# A lower bound from separate bonds, with squares for the couplings between them: 8 electrons in 6 orbitals of cis-dichloroethylene

cis-dichloroethylene (C₂H₂Cl₂, SMILES Cl/C=C\Cl, with its heavy atoms numbered from the left). It lies in the xy plane. Bond lengths in Å: C2–C3 1.32; C3–Cl4 1.71. We keep 8 electrons in 6 atom-centred combinations of RHF/6-31G orbitals, and freeze the other 40. They are 1 = pz(C2), 2 = pz(C3), 3 = p(Cl4), 4 = pz(Cl4), 5 = sp(C3→Cl4), 6 = sp(Cl4→C3). Only the Coulomb integrals (pp|qq) and the larger exchange integrals (pq|pq) are kept, and the mean field of the others is included in h. Off-diagonal elements of h that are smaller than 20 millihartree are dropped.

H = Σ h_pq E_pq + ½ Σ (pq|rs) (E_pq E_rs − δ_qr E_ps), where E_pq = a†_p↑ a_q↑ + a†_p↓ a_q↓. It is defined by these rounded integrals, in millihartree, with h_pq = h_qp and (pq|rs) = (qp|rs) = (rs|pq). Any others are zero.
h11 = −2035, h22 = −2746, h33 = −3209, h44 = −3202, h55 = −3198, h66 = −3538, h12 = −154, h24 = −92, h56 = −371
(11|11) = 620, (11|22) = 332, (11|33) = 189, (11|44) = 184, (11|55) = 314, (11|66) = 209, (22|22) = 617, (22|33) = 270, (22|44) = 271, (22|55) = 599, (22|66) = 329, (33|33) = 530, (33|44) = 474, (33|55) = 327, (33|66) = 510, (44|44) = 536, (44|55) = 324, (44|66) = 511, (55|55) = 773, (55|66) = 428, (66|66) = 646
(25|25) = 59, (34|34) = 30, (36|36) = 46, (46|46) = 45

Proved bounds are rounded outwards, the gaps between them come from the printed numbers, and a number after “at most” is rounded up. Means, estimates and other approximate numbers below are rounded one at a time, so a list of them can miss its exact total in the last digit, and one that shows as zero may just be small. The bounds and gains that are used to compare choices come from unrounded coefficients, so a proof with rounded ones can differ from them. Choices that are combined are tuned again together, so their gains do not simply add.

The aim is to bound the lowest energy E of 8 electrons from below, while solving nothing larger than two orbitals. Write E12 for E_pq with p = 1 and q = 2, n1 = E11, T12 = E12 + E21, d1 = n1 (n1 − 1)/2 for double occupation, and |X|² = X†X.

An exchange integral K = (pq|pq) contributes −½ K n_p n_q − 2K S_p·S_q + K P_pq to H, where S_p is the spin in orbital p and P_pq = (E_pq² + E_qp²)/2 moves a pair. Between fragments, count its first term as part of the Coulomb repulsion.

## Choosing the fragments

Keep together pairs of orbitals that form bonds in the Hartree–Fock state, and give each fragment the number of electrons that it has there, rounded:
A: orbitals 1 and 2, joined by h12 = −154, with two electrons
B: orbital 3, with two electrons
C: orbital 4, with two electrons
F: orbitals 5 and 6, joined by h56 = −371, with two electrons
Solving each bond in the mean field of the rest gives occupations near m = (1, 1, 2, 2, 0.9, 1.1). The potential that these put on each orbital from the other fragments is (1258.5, 1956.45, 2207, 2201.95, 2185.5, 2489). Measure each fragment's excess of electrons Q, and each bond's dipole D, from them:
QA = n1 + n2 − 2, QB = n3 − 2, QC = n4 − 2, QF = n5 + n6 − 2
DA = (n1 − n2)/2, DF = (n5 − n6)/2 + 0.1

Then, with the mean field's double counting as the constant,
H = −8368.85 + HA + HB + HC + HF + W − 92 T24 − 118 S2·S5 + 59 P25 − 60 S3·S4 + 30 P34 − 92 S3·S6 + 46 P36 − 90 S4·S6 + 45 P46
HA = −776.5 n1 − 789.55 n2 + 620 d1 + 617 d2 + 332 n1 n2 − 154 T12
HB = −1002 n3 + 530 d3
HC = −1000.05 n4 + 536 d4
HF = −1012.5 n5 − 1049 n6 + 773 d5 + 646 d6 + 428 n5 n6 − 371 T56
W = 229.5 QA QB + 227.5 QA QC + 355.375 QA QF + 172.75 QA DF + 459 QB QC + 407 QB QF − 81 QB DA − 160 QB DF + 406.25 QC QF − 87 QC DA − 164.5 QC DF − 187.75 QF DA − 135.5 DA DF

## A trial state

Each bond's lowest singlet comes from a 3 × 3 matrix. With the electrons created in the order of their orbitals, up before down, the fragments' states are close to
φA = 31|20⟩ + 50|↑↓⟩ − 50|↓↑⟩ + 33|02⟩, with ⟨HA⟩ ≈ −1430.6 and ⟨DA²⟩ ≈ 0.29
φB = |2⟩, with ⟨HB⟩ ≈ −1474.0
φC = |2⟩, with ⟨HC⟩ ≈ −1464.1
φF = 37|20⟩ + 50|↑↓⟩ − 50|↓↑⟩ + 46|02⟩, with ⟨HF⟩ ≈ −2252.5 and ⟨DF²⟩ ≈ 0.40
From the unrounded means, their product Φ has an energy of about −14990.0. Mixing in a little of what the couplings do to it, in amounts that are tuned numerically with the whole of H, gives
ψ = (1 + 0.09 DA DF − 0.03 E14 + 0.16 E24) Φ
and summing exactly over its determinants shows that E ≤ −15009.4.

## A first bound

Each T lies between −2 and 2, so the hops between fragments contribute at least −184. Each P_pq − 2 S_p·S_q is at least −1, as its two parts act on different occupations, so the exchange contributes at least −180. W has only cross terms, and since 2xy ≥ −x² − y², it becomes a sum of squares once enough of each Q² and D² is added. What is added is subtracted from that fragment's Hamiltonian. The amounts are tuned numerically. A Q² costs nothing so long as the fragment still prefers its own number of electrons, but a D² costs its mean value, so the tuning keeps those small.

Completing squares exactly, with the last Q eliminated, confirms that
W + 293 QA² + 294 QB² + 292 QC² + 399 QF² + 123 DA² + 162 DF² ≥ 0.
Subtract from each fragment's Hamiltonian all the terms that were added for it to complete squares, and also μQ, with μ = −141, which changes nothing as the Q add up to zero. Its lowest levels with each number of electrons, rounded down, are then these.

| fragment | 0 | 1 | 2 | 3 | 4 |
| --- | --- | --- | --- | --- | --- |
| A | −1454.0 | −1402.0 | −1471.2 | −1403.6 | −1457.1 |
| B | −1458.0 | −1437.0 | −1474.0 | none | none |
| C | −1450.0 | −1433.1 | −1464.1 | none | none |
| F | −1879.7 | −1983.9 | −2322.4 | −2203.7 | −2307.7 |

Adding the lowest of each gives E ≥ −8368.85 − 184 − 180 − 1471.2 − 1474 − 1464.1 − 2322.4 = −15464.55.

The lower bound is at most 455.2 below the upper bound. Evaluating each nonnegative part in ψ shows where that slack lies.

| part | slack |
| --- | --- |
| the bound on the hops | 151.2 |
| the bound on the exchange | 180.0 |
| the quadratic form | 110.0 |
| fragment A, above its lowest level | 7.5 |
| fragment B, above its lowest level | 0.0 |
| fragment C, above its lowest level | 1.0 |
| fragment F, above its lowest level | 5.3 |
| rounding of the total and of the rows above | 0.2 |

## What to improve

The couplings lower the energy from Φ to ψ by only about 19.4, as they act at second order, while this bound pays for them at first order. The cure is to use squares whose large part gives zero on Φ.

For the hops, it may help to use each bond's bonding and antibonding orbitals, which are nearly full and nearly empty unless the bond is stretched. Name them after the bond, with a star for antibonding. Before normalizing, simple ones are
A = (1, 1) and A* = (1, −1) on orbitals 1 and 2, with ⟨nA*⟩ ≈ 0.09 in φA
F = (1, 1) and F* = (1, −1) on orbitals 5 and 6, with ⟨nF*⟩ ≈ 0.02 in φF
Between the normalized orbitals, the hops are
−(92/√2) T(A, 4) + (92/√2) T(A*, 4)

With the best coefficients, better squares would gain this much (computed, not proved).

| better squares for | gain |
| --- | --- |
| the hops as they stand | 122.0 |
| the hops in terms of bonding and antibonding orbitals | 112.1 |
| the exchange | 158.9 |
| the dipoles | 104.8 |

Combined with the exchange and the dipoles, the two ways of treating the hops would gain about 413.3 and 399.4 in all, when tuned together. Treat the hops as they stand, the exchange and the dipoles.

Besides rounding, two things can make a proof fall short: its tuning leaves safety margins, and it doesn't split a coupling between two fragments if either unrounded part would be under a fifth of it.

## Squares for the charge transfer

Let [Q > 0] and [Q < 0] project on too many and too few electrons in the fragment of orbital p. Removing an electron from p either starts from Q > 0 or ends at Q < 0, so, summing over spin,
|α a_p [Q > 0] + τ a_q|²/α + |α′ a_p† [Q < 0] − τ a_q†|²/α′ = τ T_pq + α n_p [Q > 0] + (τ²/α) n_q + α′ (2 − n_p) [Q < 0] + (τ²/α′)(2 − n_q).
The terms with α and α′ act only on ionized fragments, whose levels have room to come down. A hop's coefficient can be split into a part τ for each of its ends, to use the room in both fragments. With tuned values, and rounding up,
−92 T24 + 232(2 − n4) [QC < 0] + 36.5(2 − n2) ≥ 0

## Squares for the exchange

The spin S_p of one orbital in a bond turns the bond's singlet into its triplet. So does the anti-Hermitian spin current S_pq − S_qp, where S_pq = ½ a_p† σ a_q with σ the Pauli matrices. A combination Y of the two annihilates the singlet if, apart from its sign, the current's coefficient is the covalent amplitude divided by the sum of the ionic ones. Rounding that gives
Y2 = S2 + 0.78(S12 − S21)
Y5 = S5 − 0.6(S56 − S65)
Y6 = S6 + 0.6(S56 − S65)

The spin of a filled or empty orbital gives zero on Φ as it is, so there Y_p = S_p. For a spin S_r in another fragment, summing over components, |α Y_p + ½ τ S_r|²/α = τ S_p·S_r + α |Y_p|² + (τ²/4α) S_r², and α can grow until an excited level of p's fragment comes down to its ground state. With tuned values, and rounding up,
−43 S2·S5 + 72|Y2|² + 6.5 S5² ≥ 0
−75 S2·S5 + 141|Y5|² + 10 S2² ≥ 0
−30 S3·S4 + 66 S3² + 3.5 S4² ≥ 0
−30 S3·S4 + 3.5 S4² + 66 S3² ≥ 0
−92 S3·S6 + 23.3|Y6|² + 91.2 S3² ≥ 0
−90 S4·S6 + 100|Y6|² + 20.3 S4² ≥ 0

Removing a pair from orbital p, with b_p = a_p↓ a_p↑, either starts from Q > 0 in its fragment or ends at Q < −1. With brackets for the projectors on these, and e_p = 1 − n_p + d_p for an empty orbital, the squares |α b_p [Q > 0] + τ b_q|²/α + |α′ b_p† [Q < −1] + τ b_q†|²/α′ give, after rounding up,
19 P25 + 53 d2 [QA > 0] + 6.9 d5 + 696 e2 [QA < −1] + 0.6 e5 ≥ 0
40 P25 + 65.9 d5 [QF > 0] + 24.3 d2 + 1136 e5 [QF < −1] + 1.5 e2 ≥ 0
15 P34 + 22 e3 [QB < −1] + 10.3 e4 ≥ 0
15 P34 + 10.3 e4 [QC < −1] + 22 e3 ≥ 0
46 P36 + 225 e3 [QB < −1] + 9.5 e6 ≥ 0
45 P46 + 146 e4 [QC < −1] + 13.9 e6 ≥ 0

## Squares for the dispersion

Give half of each product of two dipoles to each of its bonds. The terms of W with a dipole are then Σ D V, where the fields are
VA = −81 QB − 87 QC − 187.75 QF − 67.75 DF
VF = 172.75 QA − 160 QB − 164.5 QC − 67.75 DA
D doesn't vanish on a bond's state φ, but the anti-Hermitian current E_pq − E_qp excites φ in nearly the same way. So R = D + y (E_pq − E_qp) nearly annihilates it, when y minimizes the length of Rφ:
RA = DA − 0.32(E12 − E21), with ⟨|RA|²⟩ ≈ 0.000 in φA
RF = DF − 0.41(E56 − E65), with ⟨|RF|²⟩ ≈ 0.000 in φF
The current drops out of the cross term of the square w |R + V/2w|² = w |R|² + D V + V²/4w, because it commutes with V. That replaces D V by −V²/4w, a polarization energy, and subtracts w |R|² from the bond's Hamiltonian. So w can grow until that brings one of the bond's other levels down to φ. Tuning all the coefficients together gives w = 293 for A and w = 426 for F. What is left of W is its terms with two Q, which we call W′.

## The improved bound

Completing squares exactly, with the last Q eliminated, confirms that
W′ − VA²/1172 − VF²/1704 + 171 QA² + 294 QB² + 201 QC² + 269 QF² + 8 DA² + 9 DF² ≥ 0.
Subtract from each fragment's Hamiltonian all the terms that were added for it to complete squares, and also μQ, with μ = −6, which changes nothing as the Q add up to zero. Its lowest levels with each number of electrons, rounded down, are then these.

| fragment | 0 | 1 | 2 | 3 | 4 |
| --- | --- | --- | --- | --- | --- |
| A | −1466.5 | −1210.2 | −1479.4 | −1475.7 | −1316.4 |
| B | −1457.0 | −1469.4 | −1474.0 | none | none |
| C | −1446.6 | −1459.6 | −1464.1 | none | none |
| F | −2252.4 | −1765.3 | −2265.7 | −2262.0 | −2133.2 |

Adding the lowest of each gives E ≥ −8368.85 − 1479.4 − 1474 − 1464.1 − 2265.7 = −15052.05.

The lower bound is at most 42.7 below the upper bound. Evaluating each nonnegative part in ψ shows where that slack lies.

| part | slack |
| --- | --- |
| the squares for T24 | 10.1 |
| the squares for S2·S5 | 8.5 |
| the squares for P25 | 6.8 |
| the squares for S3·S4 | 0.2 |
| the squares for P34 | 0.0 |
| the squares for S3·S6 | 0.0 |
| the squares for P36 | 1.5 |
| the squares for S4·S6 | 0.5 |
| the squares for P46 | 2.2 |
| the square with RA | 0.9 |
| the square with RF | 2.8 |
| the quadratic form | 5.8 |
| fragment A, above its lowest level | 1.4 |
| fragment B, above its lowest level | 0.0 |
| fragment C, above its lowest level | 0.2 |
| fragment F, above its lowest level | 1.6 |
| rounding of the total and of the rows above | 0.2 |

## Result

So, rounding outwards, −15052.1 ≤ E ≤ −15009.4 is proved for this Hamiltonian. The window is 42.7 millihartree wide. Diagonalizing in floating point gives E ≈ −15013.6, which isn't part of the proof.

# The same method for 8 electrons in 6 orbitals of cis-dichloroethylene with its C3–Cl4 bond stretched to 2.00 Å

cis-dichloroethylene (C₂H₂Cl₂, SMILES Cl/C=C\Cl, with its heavy atoms numbered from the left), with its C3–Cl4 bond stretched from 1.71 to 2.00 Å. It lies in the xy plane. Bond lengths in Å: C2–C3 1.32. We keep 8 electrons in 6 atom-centred combinations of RHF/6-31G orbitals, and freeze the other 40. They are 1 = pz(C2), 2 = pz(C3), 3 = p(Cl4), 4 = pz(Cl4), 5 = sp(C3→Cl4), 6 = sp(Cl4→C3). Only the Coulomb integrals (pp|qq) and the larger exchange integrals (pq|pq) are kept, and the mean field of the others is included in h. Off-diagonal elements of h that are smaller than 20 millihartree are dropped.

H = Σ h_pq E_pq + ½ Σ (pq|rs) (E_pq E_rs − δ_qr E_ps), where E_pq = a†_p↑ a_q↑ + a†_p↓ a_q↓. It is defined by these rounded integrals, in millihartree, with h_pq = h_qp and (pq|rs) = (qp|rs) = (rs|pq). Any others are zero.
h11 = −1946, h22 = −2539, h33 = −3101, h44 = −3099, h55 = −2883, h66 = −3318, h12 = −154, h24 = −56, h56 = −235
(11|11) = 622, (11|22) = 330, (11|33) = 172, (11|44) = 170, (11|55) = 314, (11|66) = 192, (22|22) = 612, (22|33) = 240, (22|44) = 241, (22|55) = 577, (22|66) = 287, (33|33) = 526, (33|44) = 469, (33|55) = 286, (33|66) = 489, (44|44) = 530, (44|55) = 284, (44|66) = 490, (55|55) = 717, (55|66) = 361, (66|66) = 592
(25|25) = 50, (34|34) = 29, (36|36) = 38, (46|46) = 38

The aim is to bound the lowest energy E of 8 electrons from below, while solving nothing larger than two orbitals.

## Choosing the fragments

Keep together pairs of orbitals that form bonds in the Hartree–Fock state, and give each fragment the number of electrons that it has there, rounded:
A: orbitals 1 and 2, joined by h12 = −154, with two electrons
B: orbital 3, with two electrons
C: orbital 4, with two electrons
F: orbitals 5 and 6, joined by h56 = −235, with two electrons
Solving each bond in the mean field of the rest gives occupations near m = (1, 1, 2, 2, 0.8, 1.2). The potential that these put on each orbital from the other fragments is (1165.6, 1748, 2113.8, 2112.4, 2006, 2361). Measure each fragment's excess of electrons Q, and each bond's dipole D, from them:
QA = n1 + n2 − 2, QB = n3 − 2, QC = n4 − 2, QF = n5 + n6 − 2
DA = (n1 − n2)/2, DF = (n5 − n6)/2 + 0.2

Then, with the mean field's double counting as the constant,
H = −7902 + HA + HB + HC + HF + W − 56 T24 − 100 S2·S5 + 50 P25 − 58 S3·S4 + 29 P34 − 76 S3·S6 + 38 P36 − 76 S4·S6 + 38 P46
HA = −780.4 n1 − 791 n2 + 622 d1 + 612 d2 + 330 n1 n2 − 154 T12
HB = −987.2 n3 + 526 d3
HC = −986.6 n4 + 530 d4
HF = −877 n5 − 957 n6 + 717 d5 + 592 d6 + 361 n5 n6 − 235 T56
W = 206 QA QB + 205.5 QA QC + 336.25 QA QF + 193.5 QA DF + 454.5 QB QC + 378 QB QF − 68 QB DA − 184 QB DF + 377.5 QC QF − 71 QC DA − 187 QC DF − 166.5 QF DA − 143 DA DF

## A trial state

Each bond's lowest singlet comes from a 3 × 3 matrix. With the electrons created in the order of their orbitals, up before down, the fragments' states are close to
φA = 31|20⟩ + 50|↑↓⟩ − 50|↓↑⟩ + 33|02⟩, with ⟨HA⟩ ≈ −1437.8 and ⟨DA²⟩ ≈ 0.29
φB = |2⟩, with ⟨HB⟩ ≈ −1448.4
φC = |2⟩, with ⟨HC⟩ ≈ −1443.2
φF = 30|20⟩ + 50|↑↓⟩ − 50|↓↑⟩ + 46|02⟩, with ⟨HF⟩ ≈ −1829.8 and ⟨DF²⟩ ≈ 0.36
From the unrounded means, their product Φ has an energy of about −14061.1. Mixing in a little of what the couplings do to it, in amounts that are tuned numerically with the whole of H, gives
ψ = (1 + 0.11 DA DF − 0.02 E14 + 0.09 E24) Φ
and summing exactly over its determinants shows that E ≤ −14069.3.

## A first bound

Each T lies between −2 and 2, so the hops between fragments contribute at least −112. Each P_pq − 2 S_p·S_q is at least −1, as its two parts act on different occupations, so the exchange contributes at least −155.

Completing squares exactly, with the last Q eliminated, confirms that
W + 292 QA² + 285 QB² + 284 QC² + 315 QF² + 123 DA² + 182 DF² ≥ 0.
Subtract from each fragment's Hamiltonian all the terms that were added for it to complete squares, and also μQ, with μ = −147, which changes nothing as the Q add up to zero. Its lowest levels with each number of electrons, rounded down, are then these.

| fragment | 0 | 1 | 2 | 3 | 4 |
| --- | --- | --- | --- | --- | --- |
| A | −1462.0 | −1409.6 | −1478.4 | −1410.2 | −1462.8 |
| B | −1434.0 | −1419.2 | −1448.4 | none | none |
| C | −1430.0 | −1417.6 | −1443.2 | none | none |
| F | −1561.3 | −1666.9 | −1901.9 | −1839.4 | −1888.3 |

Adding the lowest of each gives E ≥ −7902 − 112 − 155 − 1478.4 − 1448.4 − 1443.2 − 1901.9 = −14440.9.

The lower bound is at most 371.6 below the upper bound.

| part | slack |
| --- | --- |
| the bound on the hops | 100.2 |
| the bound on the exchange | 155.0 |
| the quadratic form | 101.9 |
| fragment A, above its lowest level | 6.1 |
| fragment B, above its lowest level | 0.0 |
| fragment C, above its lowest level | 0.3 |
| fragment F, above its lowest level | 8.1 |

## What to improve

The couplings lower the energy from Φ to ψ by only about 8.2, as they act at second order, while this bound pays for them at first order.

For the hops, it may help to use each bond's bonding and antibonding orbitals, which are nearly full and nearly empty unless the bond is stretched. Before normalizing, simple ones are
A = (1, 1) and A* = (1, −1) on orbitals 1 and 2, with ⟨nA*⟩ ≈ 0.09 in φA
F = (3, 4) and F* = (4, −3) on orbitals 5 and 6, with ⟨nF*⟩ ≈ 0.05 in φF
Between the normalized orbitals, the hops are
−(56/√2) T(A, 4) + (56/√2) T(A*, 4)

With the best coefficients, better squares would gain this much (computed, not proved).

| better squares for | gain |
| --- | --- |
| the hops as they stand | 78.2 |
| the hops in terms of bonding and antibonding orbitals | 72.4 |
| the exchange | 133.1 |
| the dipoles | 104.3 |

Combined with the exchange and the dipoles, the two ways of treating the hops would gain about 333.3 and 326.3 in all, when tuned together. Treat the hops as they stand, the exchange and the dipoles.

## Squares for the charge transfer

With tuned values, and rounding up,
−56 T24 + 138(2 − n4) [QC < 0] + 22.8(2 − n2) ≥ 0

## Squares for the exchange

The spin S_p of one orbital in a bond turns the bond's singlet into its triplet. So does the anti-Hermitian spin current S_pq − S_qp, where S_pq = ½ a_p† σ a_q with σ the Pauli matrices. A combination Y of the two annihilates the singlet if, apart from its sign, the current's coefficient is the covalent amplitude divided by the sum of the ionic ones. Rounding that gives
Y2 = S2 + 0.78(S12 − S21)
Y5 = S5 − 0.66(S56 − S65)
Y6 = S6 + 0.66(S56 − S65)

With tuned values, and rounding up,
−57 S2·S5 + 97|Y2|² + 8.4 S5² ≥ 0
−43 S2·S5 + 67|Y5|² + 6.9 S2² ≥ 0
−29 S3·S4 + 54 S3² + 3.9 S4² ≥ 0
−29 S3·S4 + 3.9 S4² + 54 S3² ≥ 0
−76 S3·S6 + 22.8|Y6|² + 63.6 S3² ≥ 0
−76 S4·S6 + 84.6|Y6|² + 17.1 S4² ≥ 0

Removing a pair from orbital p, with b_p = a_p↓ a_p↑, either starts from Q > 0 in its fragment or ends at Q < −1. With brackets for the projectors on these, and e_p = 1 − n_p + d_p for an empty orbital, the squares |α b_p [Q > 0] + τ b_q|²/α + |α′ b_p† [Q < −1] + τ b_q†|²/α′ give
39 P25 + 88.1 d2 [QA > 0] + 17.3 d5 + 422 e2 [QA < −1] + 3.7 e5 ≥ 0
11 P25 + 21 d5 [QF > 0] + 5.8 d2 + 721 e5 [QF < −1] + 0.2 e2 ≥ 0
15 P34 + 29 e3 [QB < −1] + 7.8 e4 ≥ 0
14 P34 + 7.3 e4 [QC < −1] + 27 e3 ≥ 0
38 P36 + 215 e3 [QB < −1] + 6.8 e6 ≥ 0
38 P46 + 108 e4 [QC < −1] + 13.4 e6 ≥ 0

## Squares for the dispersion

The terms of W with a dipole are then Σ D V, where the fields are
VA = −68 QB − 71 QC − 166.5 QF − 71.5 DF
VF = 193.5 QA − 184 QB − 187 QC − 71.5 DA
D doesn't vanish on a bond's state φ, but the anti-Hermitian current E_pq − E_qp excites φ in nearly the same way. So R = D + y (E_pq − E_qp) nearly annihilates it, when y minimizes the length of Rφ:
RA = DA − 0.32(E12 − E21), with ⟨|RA|²⟩ ≈ 0.000 in φA
RF = DF − 0.37(E56 − E65), with ⟨|RF|²⟩ ≈ 0.004 in φF
Tuning all the coefficients together gives w = 281 for A and w = 295 for F.

## The improved bound

Completing squares exactly, with the last Q eliminated, confirms that
W′ − VA²/1124 − VF²/1180 + 208 QA² + 252 QB² + 219 QC² + 230 QF² + 11 DA² + 10 DF² ≥ 0.
Subtract from each fragment's Hamiltonian all the terms that were added for it to complete squares, and also μQ, with μ = −77, which changes nothing as the Q add up to zero. Its lowest levels with each number of electrons, rounded down, are then these.

| fragment | 0 | 1 | 2 | 3 | 4 |
| --- | --- | --- | --- | --- | --- |
| A | −1453.8 | −1323.6 | −1468.6 | −1464.6 | −1360.7 |
| B | −1433.0 | −1444.9 | −1448.4 | none | none |
| C | −1429.1 | −1439.3 | −1443.2 | none | none |
| F | −1831.1 | −1533.5 | −1846.0 | −1841.9 | −1731.5 |

Adding the lowest of each gives E ≥ −7902 − 1468.6 − 1448.4 − 1443.2 − 1846 = −14108.2.

The lower bound is at most 38.9 below the upper bound.

| part | slack |
| --- | --- |
| the squares for T24 | 12.1 |
| the squares for S2·S5 | 7.8 |
| the squares for P25 | 4.5 |
| the squares for S3·S4 | 0.1 |
| the squares for P34 | 0.0 |
| the squares for S3·S6 | 0.0 |
| the squares for P36 | 0.8 |
| the squares for S4·S6 | 0.2 |
| the squares for P46 | 1.5 |
| the square with RA | 0.7 |
| the square with RF | 3.2 |
| the quadratic form | 4.9 |
| fragment A, above its lowest level | 0.6 |
| fragment B, above its lowest level | 0.0 |
| fragment C, above its lowest level | 0.0 |
| fragment F, above its lowest level | 2.5 |

## Result

So −14108.2 ≤ E ≤ −14069.3 is proved for this Hamiltonian. The window is 38.9 millihartree wide. Diagonalizing in floating point gives E ≈ −14072.3, which isn't part of the proof.

# The same method for 8 electrons in 6 orbitals of cis-dichloroethylene with its C3–Cl4 bond stretched to 4.30 Å

cis-dichloroethylene (C₂H₂Cl₂, SMILES Cl/C=C\Cl, with its heavy atoms numbered from the left), with its C3–Cl4 bond stretched from 1.71 to 4.30 Å. It lies in the xy plane. Bond lengths in Å: C2–C3 1.32. We keep 8 electrons in 6 atom-centred combinations of RHF/6-31G orbitals, and freeze the other 40. They are 1 = pz(C2), 2 = pz(C3), 3 = p(Cl4), 4 = pz(Cl4), 5 = p(C3→Cl4), 6 = p(Cl4→C3). Only the Coulomb integrals (pp|qq) and the larger exchange integrals (pq|pq) are kept, and the mean field of the others is included in h. Off-diagonal elements of h that are smaller than 20 millihartree are dropped.

H = Σ h_pq E_pq + ½ Σ (pq|rs) (E_pq E_rs − δ_qr E_ps), where E_pq = a†_p↑ a_q↑ + a†_p↓ a_q↓. It is defined by these rounded integrals, in millihartree, with h_pq = h_qp and (pq|rs) = (qp|rs) = (rs|pq). Any others are zero.
h11 = −1553, h22 = −1802, h33 = −2721, h44 = −2721, h55 = −1840, h66 = −2654, h12 = −152, h56 = −54
(11|11) = 625, (11|22) = 329, (11|33) = 101, (11|44) = 101, (11|55) = 320, (11|66) = 115, (22|22) = 612, (22|33) = 121, (22|44) = 121, (22|55) = 543, (22|66) = 136, (33|33) = 517, (33|44) = 460, (33|55) = 130, (33|66) = 442, (44|44) = 517, (44|55) = 130, (44|66) = 442, (55|55) = 616, (55|66) = 148, (66|66) = 478
(25|25) = 34, (34|34) = 29, (36|36) = 27, (46|46) = 27

The aim is to bound the lowest energy E of 8 electrons from below, while solving nothing larger than two orbitals.

## Choosing the fragments

Keep together pairs of orbitals that form bonds in the Hartree–Fock state, and give each fragment the number of electrons that it has there, rounded:
A: orbitals 1 and 2, joined by h12 = −152, with two electrons
B: orbital 3, with two electrons
C: orbital 4, with two electrons
F: orbitals 5 and 6, joined by h56 = −54, with two electrons
Solving each bond in the mean field of the rest gives occupations near m = (1, 1, 2, 2, 0.8, 1.2). The potential that these put on each orbital from the other fragments is (798, 1068, 1731.2, 1731.2, 1366, 1965). Measure each fragment's excess of electrons Q, and each bond's dipole D, from them:
QA = n1 + n2 − 2, QB = n3 − 2, QC = n4 − 2, QF = n5 + n6 − 2
DA = (n1 − n2)/2, DF = (n5 − n6)/2 + 0.2

Then, with the mean field's double counting as the constant,
H = −6120.8 + HA + HB + HC + HF + W − 68 S2·S5 + 34 P25 − 58 S3·S4 + 29 P34 − 54 S3·S6 + 27 P36 − 54 S4·S6 + 27 P46
HA = −755 n1 − 734 n2 + 625 d1 + 612 d2 + 329 n1 n2 − 152 T12
HB = −989.8 n3 + 517 d3
HC = −989.8 n4 + 517 d4
HF = −474 n5 − 689 n6 + 616 d5 + 478 d6 + 148 n5 n6 − 54 T56
W = 111 QA QB + 111 QA QC + 274.25 QA QF + 297.5 QA DF + 445.5 QB QC + 279.25 QB QF − 20 QB DA − 298.5 QB DF + 279.25 QC QF − 20 QC DA − 298.5 QC DF − 113.5 QF DA − 185 DA DF

## A trial state

Each bond's lowest singlet comes from a 3 × 3 matrix. With the electrons created in the order of their orbitals, up before down, the fragments' states are close to
φA = 33|20⟩ + 50|↑↓⟩ − 50|↓↑⟩ + 30|02⟩, with ⟨HA⟩ ≈ −1352.0 and ⟨DA²⟩ ≈ 0.28
φB = |2⟩, with ⟨HB⟩ ≈ −1462.6
φC = |2⟩, with ⟨HC⟩ ≈ −1462.6
φF = 7|20⟩ + 50|↑↓⟩ − 50|↓↑⟩ + 33|02⟩, with ⟨HF⟩ ≈ −1059.5 and ⟨DF²⟩ ≈ 0.16
From the unrounded means, their product Φ has an energy of about −11457.7. Mixing in a little of what the couplings do to it, in amounts that are tuned numerically with the whole of H, gives
ψ = (1 + 0.16 DA DF) Φ
and summing exactly over its determinants shows that E ≤ −11459.5.

## A first bound

Each P_pq − 2 S_p·S_q is at least −1, as its two parts act on different occupations, so the exchange contributes at least −117.

Completing squares exactly, with the last Q eliminated, confirms that
W + 276 QA² + 292 QB² + 292 QC² + 168 QF² + 146 DA² + 300 DF² ≥ 0.
Subtract from each fragment's Hamiltonian all the terms that were added for it to complete squares, and also μQ, with μ = −142, which changes nothing as the Q add up to zero. Its lowest levels with each number of electrons, rounded down, are then these.

| fragment | 0 | 1 | 2 | 3 | 4 |
| --- | --- | --- | --- | --- | --- |
| A | −1388.0 | −1351.4 | −1400.9 | −1279.6 | −1245.0 |
| B | −1452.0 | −1423.8 | −1462.6 | none | none |
| C | −1452.0 | −1423.8 | −1462.6 | none | none |
| F | −968.0 | −1050.5 | −1147.5 | −1143.0 | −1040.0 |

Adding the lowest of each gives E ≥ −6120.8 − 117 − 1400.9 − 1462.6 − 1462.6 − 1147.5 = −11711.4.

The lower bound is at most 251.9 below the upper bound.

| part | slack |
| --- | --- |
| the bound on the exchange | 117.0 |
| the quadratic form | 86.1 |
| fragment A, above its lowest level | 7.7 |
| fragment B, above its lowest level | 0.0 |
| fragment C, above its lowest level | 0.0 |
| fragment F, above its lowest level | 41.0 |
| rounding of the total and of the rows above | 0.1 |

## What to improve

The couplings lower the energy from Φ to ψ by only about 1.8, as they act at second order, while this bound pays for them at first order.

With the best coefficients, better squares would gain this much (computed, not proved).

| better squares for | gain |
| --- | --- |
| the exchange | 99.6 |
| the dipoles | 78.0 |

Treat the exchange and the dipoles. Together they could gain about 176.9.

## Squares for the exchange

The spin S_p of one orbital in a bond turns the bond's singlet into its triplet. So does the anti-Hermitian spin current S_pq − S_qp, where S_pq = ½ a_p† σ a_q with σ the Pauli matrices. A combination Y of the two annihilates the singlet if, apart from its sign, the current's coefficient is the covalent amplitude divided by the sum of the ionic ones. Rounding that gives
Y2 = S2 + 0.79(S12 − S21)

With tuned values, and rounding up,
−68 S2·S5 + 74.8|Y2|² + 15.5 S5² ≥ 0
−29 S3·S4 + 14 S3² + 15.1 S4² ≥ 0
−29 S3·S4 + 15.1 S4² + 14 S3² ≥ 0
−54 S3·S6 + 27.9 S3² + 26.2 S6² ≥ 0
−54 S4·S6 + 27.9 S4² + 26.2 S6² ≥ 0

Removing a pair from orbital p, with b_p = a_p↓ a_p↑, either starts from Q > 0 in its fragment or ends at Q < −1. With brackets for the projectors on these, and e_p = 1 − n_p + d_p for an empty orbital, the squares |α b_p [Q > 0] + τ b_q|²/α + |α′ b_p† [Q < −1] + τ b_q†|²/α′ give
9 P25 + 189 d2 [QA > 0] + 0.5 d5 + 42 e2 [QA < −1] + 2 e5 ≥ 0
25 P25 + 178 d5 [QF > 0] + 3.6 d2 + 132 e5 [QF < −1] + 4.8 e2 ≥ 0
14 P34 + 14 e3 [QB < −1] + 14 e4 ≥ 0
15 P34 + 15 e4 [QC < −1] + 15 e3 ≥ 0
27 P36 + 34.2 e3 [QB < −1] + 21.4 e6 ≥ 0
27 P46 + 34.2 e4 [QC < −1] + 21.4 e6 ≥ 0

## Squares for the dispersion

The terms of W with a dipole are then Σ D V, where the fields are
VA = −20 QB − 20 QC − 113.5 QF − 92.5 DF
VF = 297.5 QA − 298.5 QB − 298.5 QC − 92.5 DA
D doesn't vanish on a bond's state φ, but the anti-Hermitian current E_pq − E_qp excites φ in nearly the same way. So R = D + y (E_pq − E_qp) nearly annihilates it, when y minimizes the length of Rφ:
RA = DA − 0.31(E12 − E21), with ⟨|RA|²⟩ ≈ 0.001 in φA
RF = DF − 0.19(E56 − E65), with ⟨|RF|²⟩ ≈ 0.036 in φF
Tuning all the coefficients together gives w = 226 for A and w = 279 for F.

## The improved bound

Completing squares exactly, with the last Q eliminated, confirms that
W′ − VA²/904 − VF²/1116 + 248 QA² + 266 QB² + 266 QC² + 149 QF² + 49 DA² + 21 DF² ≥ 0.
Subtract from each fragment's Hamiltonian all the terms that were added for it to complete squares, and also μQ, with μ = −160, which changes nothing as the Q add up to zero. Its lowest levels with each number of electrons, rounded down, are then these.

| fragment | 0 | 1 | 2 | 3 | 4 |
| --- | --- | --- | --- | --- | --- |
| A | −1358.8 | −1349.0 | −1372.7 | −1369.3 | −1289.6 |
| B | −1447.2 | −1457.8 | −1462.6 | none | none |
| C | −1447.2 | −1459.4 | −1462.6 | none | none |
| F | −1104.8 | −1076.4 | −1118.8 | −1115.8 | −1106.5 |

Adding the lowest of each gives E ≥ −6120.8 − 1372.7 − 1462.6 − 1462.6 − 1118.8 = −11537.5.

The lower bound is at most 78.0 below the upper bound.

| part | slack |
| --- | --- |
| the squares for S2·S5 | 9.5 |
| the squares for P25 | 1.6 |
| the squares for S3·S4 | 0.0 |
| the squares for P34 | 0.0 |
| the squares for S3·S6 | 16.0 |
| the squares for P36 | 0.2 |
| the squares for S4·S6 | 16.0 |
| the squares for P46 | 0.2 |
| the square with RA | 0.7 |
| the square with RF | 10.9 |
| the quadratic form | 13.6 |
| fragment A, above its lowest level | 5.4 |
| fragment B, above its lowest level | 0.0 |
| fragment C, above its lowest level | 0.0 |
| fragment F, above its lowest level | 3.9 |

## Result

So −11537.5 ≤ E ≤ −11459.5 is proved for this Hamiltonian. The window is 78.0 millihartree wide. Diagonalizing in floating point gives E ≈ −11462.0, which isn't part of the proof.